Quantum free energy of a fourfold warped Mexican hat at T = 1/2

With ħ and Boltzmann's constant 1, H = (p_x² + p_y²)/2 + V on the whole plane, and V = −4x² − 4y² + (x² + y²)² + (1/2)x²y². Bound F = −T ln Z, where Z = tr e^(−H/T).

Bounds are rounded outwards (lower ones down, upper ones up), and the gaps between them come from the printed numbers, unless stated otherwise.

Expanded, V = x⁴ + (5/2)x²y² + y⁴ − 4x² − 4y².

Take a Gaussian state centred at (27/40, 27/40) with covariances [3/10, −1/8; −1/8, 3/10] in position and [10/9, 1/3; 1/3, 10/9] in momentum. By Wick, ⟨x⁴⟩ ≈ 1.29772, ⟨x²y²⟩ ≈ 0.374407, ⟨y⁴⟩ ≈ 1.29772, ⟨x²⟩ ≈ 0.755625 and ⟨y²⟩ ≈ 0.755625, so ⟨H⟩ ≈ 1.11111 + 1.29772 + 0.93602 + 1.29772 − 3.02250 − 3.02250 ≈ −1.40243. The covariances' product has eigenvalues (n + ½)² = 91/360, 119/360, and those Bose occupations give the entropy S = Σ[(n + 1)ln(n + 1) − n ln n] ≈ 0.29094. Any state has ⟨H⟩ − TS ≥ F (Gibbs–Bogoliubov), so F ≤ −1.5479.

Oscillator states |n,m⟩ of frequencies 5/4 and 5/4 have ⟨H⟩ = (24/25)n² + (8/5)nm + (24/25)m² − (163/200)n − (163/200)m − 243/200, whose lowest values are −1.215, −1.070, −1.070, 0.675, 0.995, 0.995. By Peierls's inequality their Boltzmann factors sum to at most Z, so all those with n, m ≤ 17 together give F ≤ −1.6817.

From below, V = (2/7)x² + (2/7)y² − 225/49 + P with P = (x² + y² − 15/7)² + (1/2)(xy)² ≥ 0. Dropping P lowers every level, and leaves a harmonic well with floor −225/49 and ω² = 4/7, 4/7. The floor plus Σ T ln(2 sinh(ω/2T)), about −4.59184 + 0.25341 + 0.25341, gives F ≥ −4.0851.

Golden–Thompson, tr e^(A+B) ≤ tr e^A e^B, puts F above its classical value: Z ≤ (T/2π) ∫e^(−V/T). The first factor is 0.07958, and interval arithmetic puts the integral at most 7624, so F ≥ −3.2041.

Jensen's inequality for paths about their centroid (Feynman–Hibbs) smears V with variance 1/(12T) = 1/6 into x⁴ + (5/2)x²y² + y⁴ − (31/12)x² − (31/12)y² − 79/72. The same formula then bounds Z from below, with an integral of at least 801.5, so F ≤ −2.0777.

Another split, picked for its gap in a larger basis, is V = 3x² + 3y² − 49/4 + P with P = (x² + y² − 7/2)² + (1/2)(xy)². Now keep P, and let Π project on the harmonic well's states of few quanta. The levels of ΠHΠ bound F from above. Replacing P by the smaller PΠ(ΠPΠ)⁻¹ΠP (Bazley–Fox) bounds it from below, and changes only finitely many harmonic levels, so the rest sum exactly. Gaps are relative to the estimated mean energy above V's minimum, Δ ≈ 2.24.
quanta | states | F ≥ | F ≤ | gap/Δ | time
1 | 3 | −5.639 | −0.424 | 233% | <0.01 s
2 | 6 | −3.849 | −1.674 | 97% | <0.01 s
4 | 15 | −2.399 | −2.273 | 5.6% | <0.01 s
6 | 28 | −2.364 | −2.322 | 1.9% | <0.01 s
8 | 45 | −2.3501 | −2.3459 | 0.19% | 0.01 s
12 | 91 | −2.34908 | −2.34888 | 0.0089% | 0.03 s
16 | 153 | −2.349019 | −2.349004 | 0.00067% | 0.06 s
22 | 276 | −2.3490145 | −2.3490142 | 1.3×10⁻⁵% | 0.2 s
With 15 states the first levels lie in [−2.07, −2.03], [−1.64, −1.37], [−1.64, −1.37], [−0.66, −0.56], [−0.35, −0.26], [0.35, 1.28]. With the first split, 45 states would leave an unrounded gap of 16% of Δ. That split's harmonic bound beats the first row's lower bound.

These are the bounds on F over a range of temperatures, with each simple method's parameters chosen anew.
T | harmonic: F ≥ | classical: F ≥ | 276 states | Gaussian: F ≤ | Peierls: F ≤ | Hibbs: F ≤
1 | −4.980 | −3.634 | [−3.081, −3.080] | −2.081 | −2.381 | −3.006
1/2 | −4.086 | −3.205 | [−2.350, −2.349] | −1.547 | −1.681 | −2.077
1/4 | −3.816 | −3.265 | [−2.111, −2.110] | −1.505 | −1.492 | −1.472
1/8 | −3.759 | −3.451 | [−2.057, −2.056] | −1.505 | −1.492 | −0.875